A particle in a polyiamond of 32 triangles

·· ·· ·· ·· ▲A ·· ·· ·· ·· ·· ▲B
·· ▲C ·· ▲D ▼E ▲F ▼G ▲H ▼I ▲J ▼K
·· ▼L ▲M ▼N ▲O ▼P ▲Q ▼R ▲S ▼T ▲U
▼V ▲W ▼X ▲Y ▼Z ▲a ▼b ▲c ▼d ▲e ··
·· ·· ·· ·· ·· ·· ·· ·· ·· ▼f ··

These equilateral triangles of side 1 are joined along their common edges. Bound the lowest eigenvalue λ₁ of the continuum −∇² with hard walls. Where is the particle?

Bounds are rounded outwards (lower ones down, upper ones up), and the tabulated levels μ are rounded down. Gaps come from the printed bounds.

The area is 8√3, so Faber–Krahn gives λ₁ ≥ 1.311. Along the three lattice directions, chord lengths ℓ are at most (5, 4, 4) in S, c and d; (4, 4, 4) in E; (5, 4, 3) in M, N, P, Q, R, X and b. Each chord costs at least π²/ℓ², |∇ψ|² is 2/3 of the three squared derivatives' sum, and no triangle, listed or not, has a smaller Σ1/ℓ² than the first, so λ₁ ≥ (2π²/3)(1/25 + 1/16 + 1/16) ≥ 1.085.

Crouzeix–Raviart functions are linear on each triangle and match only at edge midpoints. Their lowest level μ obeys μu = 16u − 4s, where s sums u over the other edges of an edge's two triangles. By Collatz–Wielandt, the largest s/u for any positive u on the 37 inner edges bounds μ from below:

edge | u | s | s/u ≤
AE | 24 | 33 + 52 = 85 | 3.542
BK | 6 | 20 | 3.334
CL | 7 | 24 | 3.429
DE | 33 | 24 + 41 + 52 = 117 | 3.546
DN | 41 | 33 + 46 + 66 = 145 | 3.537
EF | 52 | 24 + 33 + 50 + 78 = 185 | 3.558
FG | 50 | 52 + 78 + 45 = 175 | 3.500
FP | 78 | 52 + 50 + 84 + 91 = 277 | 3.552
GH | 45 | 50 + 40 + 69 = 159 | 3.534
HI | 40 | 45 + 69 + 27 = 141 | 3.525
HR | 69 | 45 + 40 + 87 + 74 = 246 | 3.566
IJ | 27 | 40 + 20 + 36 = 96 | 3.556
JK | 20 | 6 + 27 + 36 = 69 | 3.450
JT | 36 | 27 + 20 + 53 + 25 = 125 | 3.473
LM | 24 | 7 + 46 + 32 = 85 | 3.542
MN | 46 | 41 + 24 + 32 + 66 = 163 | 3.544
MX | 32 | 24 + 46 + 18 + 25 = 113 | 3.532
NO | 66 | 41 + 46 + 84 + 64 = 235 | 3.561
OP | 84 | 78 + 66 + 64 + 91 = 299 | 3.560
OZ | 64 | 66 + 84 + 37 + 41 = 228 | 3.563
PQ | 91 | 78 + 84 + 87 + 75 = 324 | 3.561
QR | 87 | 69 + 91 + 75 + 74 = 309 | 3.552
Qb | 75 | 91 + 87 + 45 + 44 = 267 | 3.560
RS | 74 | 69 + 87 + 53 + 53 = 262 | 3.541
ST | 53 | 36 + 74 + 53 + 25 = 188 | 3.548
Sd | 53 | 74 + 53 + 35 + 27 = 189 | 3.567
TU | 25 | 36 + 53 = 89 | 3.560
VW | 6 | 18 | 3.000
WX | 18 | 32 + 6 + 25 = 63 | 3.500
XY | 25 | 32 + 18 + 37 = 87 | 3.480
YZ | 37 | 64 + 25 + 41 = 130 | 3.514
Za | 41 | 64 + 37 + 45 = 146 | 3.561
ab | 45 | 75 + 41 + 44 = 160 | 3.556
bc | 44 | 75 + 45 + 35 = 155 | 3.523
cd | 35 | 53 + 44 + 27 = 124 | 3.543
de | 27 | 53 + 35 + 8 = 96 | 3.556
ef | 8 | 27 | 3.375

So μ ≥ 16 − 4×189/53 = 92/53, from Sd. Liu's bound 1/λ₁ ≤ 1/μ + (0.1893h)² allows for what such functions miss on triangles of side h. With h = 1 it gives λ₁ ≥ 1.634. From above, take a continuous piecewise linear ψ with these values on the lattice with h = 1/2, where dots lie on the wall:

                     ·                       ·
                   ·   ·                   ·   ·
         ·       ·   3   ·   ·   ·   ·   ·   0   ·
       ·   ·   ·   7  10  10   9   7   5   2   ·
     ·   0   ·   8  14  17  17  15  10   5   ·
       ·   3   8  14  18  20  18  14   8   2   ·
 ·   ·   ·   5  10  14  17  17  14   9   ·   ·   ·
   ·   0   2   5   7   9  10   9   7   3   ·
     ·   ·   ·   ·   ·   ·   ·   ·   ·   1   ·
                                       ·   ·
                                         ·

With Σψ² = 4761 and Σψψ′ = 12475 over neighbouring pairs, λ₁ ≤ 32(14283 − 12475)/(14283 + 12475) ≤ 2.163. On finer meshes, the same two methods give:

h | edges | μ | lower | upper | gap/upper | time
1/2 | 170 | 1.945 | 1.911 | 2.151 | 11% | 20 ms
1/4 | 724 | 1.995 | 1.986 | 2.066 | 3.9% | 30 ms
1/8 | 2984 | 2.013 | 2.010 | 2.039 | 1.4% | 80 ms
1/16 | 12112 | 2.020 | 2.019 | 2.030 | 0.54% | 1.0 s (also bounding λ₂ to λ₅)

Given λ₂ ≥ 3.7 from the last mesh, Lehmann–Goerisch with 3033 quartic functions narrows this to 2.024640 ≤ λ₁ ≤ 2.024686.

From the largest down, the probabilities in the best trial state, and in brackets those of the Crouzeix–Raviart eigenvector at h = 1 (both uncertified), are P 13.8% (12.5%), Q 13.8% (12.5%), R 10.4% (10.2%), O 10.0% (9.0%), F 6.8% (6.4%), b 6.3% (5.5%), H 5.1% (4.7%), S 5.0% (6.2%), Z 4.8% (4.1%), N 4.4% (4.7%), G 2.5% (2.5%), a 2.4% (2.1%) and the other 20 together 14.7% (19.6%).